Self-gravitating matter in 3D: 13 fermions (7 up, 6 down)

In the 3D continuum, with ħ = G = m = 1, 13 fermions (7 up, 6 down) have H = Σ pᵢ²/2 − Σ 1/rᵢⱼ, with 78 pairs. Bound the lowest energy E at zero total momentum.

Final and intermediate bounds are rounded outwards (lower ones down, upper ones up). Gaps come from the printed bounds.

1. Pairs. Since Σ pᵢ² = Σ (pᵢ − pⱼ)²/13, H is 2/13 of a sum over pairs of −∇² − 13/(2r), whose lowest even and odd levels are −169/16 and −169/64. Ignoring the Pauli principle, E ≥ −12·(169/16) = −126.75.
The swaps of internal states sum to at least the total content (column − row) of the Young diagram with rows 7, 6, which is 21 + 9 = 30. So on average at least 54 pairs are odd in space, and E ≥ −(2/13)(24·(169/16) + 54·(169/64)) = −975/16 ≥ −60.94.

2. Each particle as a nucleus. Following Lévy-Leblond, H = Σᵢ Σⱼ (pⱼ²/24 − 1/(2rᵢⱼ)) over j ≠ i. For each i the other 12 are independent fermions with levels −3/(2n²), where n = 1, 2, 3, … has 1, 4, 9, … orbitals.
For 13 choices of i they fill the shells as 2, 8, 2, and Σ 1/n² = 2 + 8/4 + 2/9 = 38/9.
So E ≥ −(3/2)·(13·(38/9)) = −247/3 ≥ −82.34.

3. A determinant. Fill the unit oscillator's orbitals, labelled by Cartesian quanta: (0,0,0) (1,0,0) (0,1,0) (0,0,1) (2,0,0) (1,1,0) (0,2,0) for spin up; (0,0,0) (1,0,0) (0,1,0) (0,0,1) (2,0,0) (0,2,0) for spin down. The pair distribution follows from the form factors ⟨a|e^(ik·r)|b⟩, quoted without e^(−x/2), where x = k²/2. Each mode contributes the Laguerre polynomial Lₙ(y) on the diagonal, and the squared modulus (m!/n!)y^(n−m)[Lₘ^(n−m)(y)]² between m < n quanta, with y half the square of that component of k.
Averaged over directions, the square of the diagonal form factors' sum is 169 − 416x/3 + 42.8x² − 88x³/15 + 11x⁴/35.
Exchange removes the sum of all squared moduli, 7 + 2.6x² − 8x³/21 + 32x⁴/315 (spin up) and 6 + 1.8x² − 6x³/35 + 19x⁴/315 (spin down).
Halving the rest, Σ⟨e^(ik·rᵢⱼ)⟩ = (78 − 208x/3 + 19.2x² − 93x³/35 + 8x⁴/105)e^(−x). By Fourier transformation, xʲe^(−x) adds to ⟨rˢ⟩ the Gaussian's value times (−s/2)(1 − s/2)…(j − 1 − s/2).
In Σ⟨1/rᵢⱼ⟩ the powers of x count as 1, 1/2, 3/4, 15/8, … times √(2/π), which gives (78 − 104/3 + 14.4 − 279/56 + 1/2)·√(2/π) ≥ 42.488.
No particle can lose a quantum, so the centre of mass is in its ground state, and the relative motion has the oscillator energy 16 + 18 = 34, half of it kinetic.
The best dilation gives E ≤ −42.488²/68 ≤ −26.54. Jensen's inequality with Σ⟨rᵢⱼ²⟩ = 442 would have given only −78³/(442·68) ≤ −15.78.

Result: −60.94 ≤ E ≤ −26.54. Relative to the trial state's total binding, 26.54, the gaps are 378% (pairs), 130% (even and odd pairs) and 210% (Lévy-Leblond). As bosons in one Gaussian, the 13 would reach −(78·√(2/π))²/36 ≤ −107.58, so the Pauli principle costs at least 46.64.

Second case. With ħ = G = m = 1, 13 fermions with 4, 3, 3 and 3 in four internal states have H = Σ pᵢ²/2 − Σ 1/rᵢⱼ, with 78 pairs.

1. Pairs. Since Σ pᵢ² = Σ (pᵢ − pⱼ)²/13, H is 2/13 of a sum over pairs of −∇² − 13/(2r), whose lowest even and odd levels are −169/16 and −169/64. Ignoring the Pauli principle, E ≥ −12·(169/16) = −507/4 ≥ −126.8.
The swaps of internal states sum to at least the total content (column − row) of the Young diagram with rows 4, 3, 3, 3, which is 6 + 0 − 3 − 6 = −3. So on average at least 75/2 pairs are odd in space, and E ≥ −(2/13)((81/2)(169/16) + (75/2)(169/64)) = −5187/64 ≥ −81.1.

2. Each particle as a nucleus. Following Lévy-Leblond, H = Σᵢ Σⱼ (pⱼ²/24 − 1/(2rᵢⱼ)) over j ≠ i. For each i the other 12 are independent fermions with levels −3/(2n²), where n = 1, 2, 3, … has 1, 4, 9, … orbitals.
For 13 choices of i they fill the shells as 4, 8, and Σ 1/n² = 4 + 8/4 = 6.
So E ≥ −(3/2)·(13·6) = −117.

3. A determinant. Fill the unit oscillator's orbitals, labelled by Cartesian quanta: (0,0,0) (1,0,0) (0,1,0) (0,0,1) for one internal state; (0,0,0) (1,0,0) (0,1,0) for three internal states. The squared form factors between different orbitals average to x/3 for (0,0,0)(1,0,0), (0,0,0)(0,1,0), (0,0,0)(0,0,1); x²/15 for (1,0,0)(0,1,0), (1,0,0)(0,0,1), (0,1,0)(0,0,1).
Averaged over directions, the square of the diagonal form factors' sum is 169 − 78x + 9.8x².
Exchange removes the sum of all squared moduli, 4 + x² (one internal state) and 3 + 8x²/15 (each of three internal states).
Halving the rest, Σ⟨e^(ik·rᵢⱼ)⟩ = (78 − 39x + 3.6x²)e^(−x).
In Σ⟨1/rᵢⱼ⟩ the powers of x count as 1, 1/2, 3/4 times √(2/π), which gives (78 − 39/2 + 2.7)·√(2/π) ≥ 48.830.
No particle can lose a quantum, so the centre of mass is in its ground state, and the relative motion has the oscillator energy 9 + 18 = 27, half of it kinetic.
The best dilation gives E ≤ −48.830²/54 ≤ −44.1. Jensen's inequality with Σ⟨rᵢⱼ²⟩ = 351 would have given only −78³/(351·54) ≤ −25.0.

Result: −81.1 ≤ E ≤ −44.1. Relative to the trial state's total binding, 44.1, the gaps are 188% (pairs), 83.9% (even and odd pairs) and 165% (Lévy-Leblond). As bosons in one Gaussian, the 13 would reach −(78·√(2/π))²/36 ≤ −107.5, so the Pauli principle costs at least 26.4.

Third case. With ħ = G = m = 1, 13 fermions with 3, 2, 2, 2, 2 and 2 in six internal states have H = Σ pᵢ²/2 − Σ 1/rᵢⱼ, with 78 pairs.

1. Pairs. Since Σ pᵢ² = Σ (pᵢ − pⱼ)²/13, H is 2/13 of a sum over pairs of −∇² − 13/(2r), whose lowest even and odd levels are −169/16 and −169/64. Ignoring the Pauli principle, E ≥ −12·(169/16) = −507/4 ≥ −126.8.
The swaps of internal states sum to at least the total content (column − row) of the Young diagram with rows 3, 2, 2, 2, 2, 2, which is 3 − 1 − 3 − 5 − 7 − 9 = −22. So on average at least 28 pairs are odd in space, and E ≥ −(2/13)(50·(169/16) + 28·(169/64)) = −741/8 ≥ −92.7.

2. Each particle as a nucleus. Following Lévy-Leblond, H = Σᵢ Σⱼ (pⱼ²/24 − 1/(2rᵢⱼ)) over j ≠ i. For each i the other 12 are independent fermions with levels −3/(2n²), where n = 1, 2, 3, … has 1, 4, 9, … orbitals.
For 13 choices of i they fill the shells as 6, 6, and Σ 1/n² = 6 + 6/4 = 15/2.
So E ≥ −(3/2)·(13·(15/2)) = −585/4 ≥ −146.3.

3. A determinant. Fill the unit oscillator's orbitals, labelled by Cartesian quanta: (0,0,0) (1,0,0) (0,1,0) for one internal state; (0,0,0) (1,0,0) for five internal states. The squared form factors between different orbitals average to x/3 for (0,0,0)(1,0,0), (0,0,0)(0,1,0); x²/15 for (1,0,0)(0,1,0).
Averaged over directions, the square of the diagonal form factors' sum is 169 − 182x/3 + 8.2x².
Exchange removes the sum of all squared moduli, 3 + 8x²/15 (one internal state) and 2 + x²/5 (each of five internal states).
Halving the rest, Σ⟨e^(ik·rᵢⱼ)⟩ = (78 − 91x/3 + 10x²/3)e^(−x).
In Σ⟨1/rᵢⱼ⟩ the powers of x count as 1, 1/2, 3/4 times √(2/π), which gives (78 − 91/6 + 5/2)·√(2/π) ≥ 52.128.
No particle can lose a quantum, so the centre of mass is in its ground state, and the relative motion has the oscillator energy 7 + 18 = 25, half of it kinetic.
The best dilation gives E ≤ −52.128²/50 ≤ −54.3. Jensen's inequality with Σ⟨rᵢⱼ²⟩ = 325 would have given only −78³/(325·50) ≤ −29.2.

Result: −92.7 ≤ E ≤ −54.3. Relative to the trial state's total binding, 54.3, the gaps are 134% (pairs), 70.7% (even and odd pairs) and 169% (Lévy-Leblond). As bosons in one Gaussian, the 13 would reach −(78·√(2/π))²/36 ≤ −107.5, so the Pauli principle costs at least 14.8.